Zero-range trimers of two identical ¹⁶¹Dy fermions and one ⁴He atom

Two identical ¹⁶¹Dy fermions and one ⁴He atom are at rest in the continuum, with orbital angular momentum L = 1. Units are such that ħ²/2m = 4/161 and 1. The ¹⁶¹Dy–⁴He pairs alone have zero-range s-wave forces, which act only while the third particle's wave number q is below Λ = 1. The scattering length is a = −50, −100, −3000, ∞, 1000, 200 or 40. Enclose the trimers' energies E = −B.

Bounds and ranges are rounded outwards (lower ends down, upper ends up), with λ rounded up. Percentage excesses and successive ratios come from the printed bounds.

Counting levels. Below the dimer threshold, the number of levels under −B equals the number of eigenvalues above 1 of the Skorniakov–Ter-Martirosian kernel K(q, q′) on 0 < q < Λ (Birman–Schwinger). With k = ħ²/2m, a pair ij and its spectator l have kinetic energy κp² + νq², where κ = kᵢ + kⱼ and ν = kₗ + kᵢkⱼ/κ, and d(q) is the pair's inverse scattering amplitude. Passing a particle k from a pair κ to a pair κ′ contributes w/(π sin φ) times the Legendre function Q₁(z) = z artanh(1/z) − 1, where sin φ = k/√(κκ′) and w counts the exchanges; the signs from Fermi statistics and from odd L cancel:
¹⁶¹Dy–⁴He has κ = 165/161 and ν ≈ 0.04909, so d(q) = √(0.04790q² + (161/165)B) − 1/a;
w = 1 and sin φ ≈ 0.9758 give K ≈ 0.3262 Q₁[((165/161)q² + (165/161)q′² + B)/(2qq′)]/√(d(q) d(q′)).
These decimals are rounded, and everything is calculated from the unrounded κ, ν and sin φ.

Scale invariance. At B = 1/a = 0 and without the cut-off, K multiplies q^(is − 1/2) by 2[s cosh(φs) − cot φ sinh(φs)]/[(1 + s²) sin 2φ sinh(πs/2)]. At s = 0 and φ ≈ 1.3502 this becomes 4(1 − φ cot φ)/(π sin 2φ), which is at most λ = 2.079. It falls to 1 at s₀ ∈ [2.15604, 2.15605], so when every a is infinite there is an Efimov tower, with energy ratios tending to exp(2π/s₀) ≈ 18.43. Since Q₁ is positive and falls as B grows, Schur's test rules out levels below −B if d(q) ≥ λq√(ν/κ) for all q < Λ. Take a = 40, where the threshold is at B ≈ 0.0006405. The worst q is Λ, so B ≤ κ(λΛ√(ν/κ) + 1/a)² − νΛ² ≤ 0.188.

Sharper tests. A trace of K² or K⁴ below 1 also excludes levels. For two-sided bounds, K is interpolated at n Gauss points on each of about 13 panels (more at shallower depths). Analyticity bounds the error in the Hilbert–Schmidt norm by a δ ∝ 3⁻ⁿ, and no eigenvalue moves by more. For the lowest level:
test | B ≥ | B ≤ | its excess over the best lower bound | time
Schur's test | – | 0.188 | 1266% | <0.01 s
tr K² < 1 | – | 0.0166 | 21% | 0.09 s
tr K⁴ < 1 | – | 0.013962 | 1.5% | 0.1 s
n = 7, δ ≈ 0.40 | – | 0.0534 | 288% | 0.1 s
n = 10, δ ≈ 0.015 | 0.0131 | 0.0145 | 5.4% | 0.1 s
n = 14, δ ≈ 0.00018 | 0.01375 | 0.01377 | 0.087% | 0.2 s
n = 19, δ ≈ 7.5×10⁻⁷ | 0.01375808 | 0.01375817 | 0.00065% | 0.3 s
At that level K's largest eigenvalues in size are about 1.000, 0.389, 0.171, 0.082 and 0.041; all but the 1 are slack in the traces. As the depth below threshold shrinks, the three highest eigenvalues rise (uncertified; the trace runs over all, unrounded):
depth | first | second | third | tr K²
1 | 0.0195 | 0.00078 | 4.0×10⁻⁵ | 0.0003809
0.1 | 0.2994 | 0.0616 | 0.0158 | 0.09373
0.01 | 1.106 | 0.4558 | 0.2093 | 1.489
0.001 | 1.952 | 1.150 | 0.6689 | 5.852
0.0001 | 2.971 | 1.891 | 1.234 | 15.07
1×10⁻⁶ | 4.484 | 2.547 | 1.723 | 32.03
1×10⁻⁸ | 4.576 | 2.587 | 1.751 | 33.26

The spectrum, with n = 19 (14 for the last column) and up to five levels. Depths are measured from the threshold.
a | threshold B | depths of the levels | any other is shallower than
−50 | 0 | [0.004911, 0.004912] | 5×10⁻¹³
−100 | 0 | [0.006635, 0.006636]; [3.401×10⁻⁵, 3.404×10⁻⁵] | 5×10⁻¹³
−3000 | 0 | [0.008436, 0.008437]; [0.0004065, 0.0004066]; [1.897×10⁻⁵, 1.898×10⁻⁵]; [4.297×10⁻⁷, 4.300×10⁻⁷] | 5×10⁻¹³
∞ | 0 | [0.0085004, 0.0085006]; [0.00042289, 0.00042293]; [2.2835×10⁻⁵, 2.2839×10⁻⁵]; [1.2383×10⁻⁶, 1.2387×10⁻⁶]; [6.7174×10⁻⁸, 6.7195×10⁻⁸] | –
1000 | 1.025×10⁻⁶ | [0.008693, 0.008694]; [0.0004722, 0.0004723]; [3.482×10⁻⁵, 3.483×10⁻⁵]; [4.074×10⁻⁶, 4.075×10⁻⁶]; [6.892×10⁻⁷, 6.894×10⁻⁷] | –
200 | 2.562×10⁻⁵ | [0.009459, 0.009460]; [0.0006677, 0.0006678]; [8.226×10⁻⁵, 8.228×10⁻⁵]; [1.407×10⁻⁵, 1.408×10⁻⁵]; [1.471×10⁻⁶, 1.473×10⁻⁶] | –
40 | 0.0006405 | [0.01311, 0.01312]; [0.001574, 0.001575]; [0.0002672, 0.0002673]; [2.091×10⁻⁵, 2.092×10⁻⁵] | 6×10⁻⁸
At a = ∞ successive ratios lie in [20.09, 20.11], [18.51, 18.53], [18.43, 18.45] and [18.42, 18.45], against the limit of about 18.43. At a = −50, −100 and −3000 the trimer is Borromean, as no pair binds.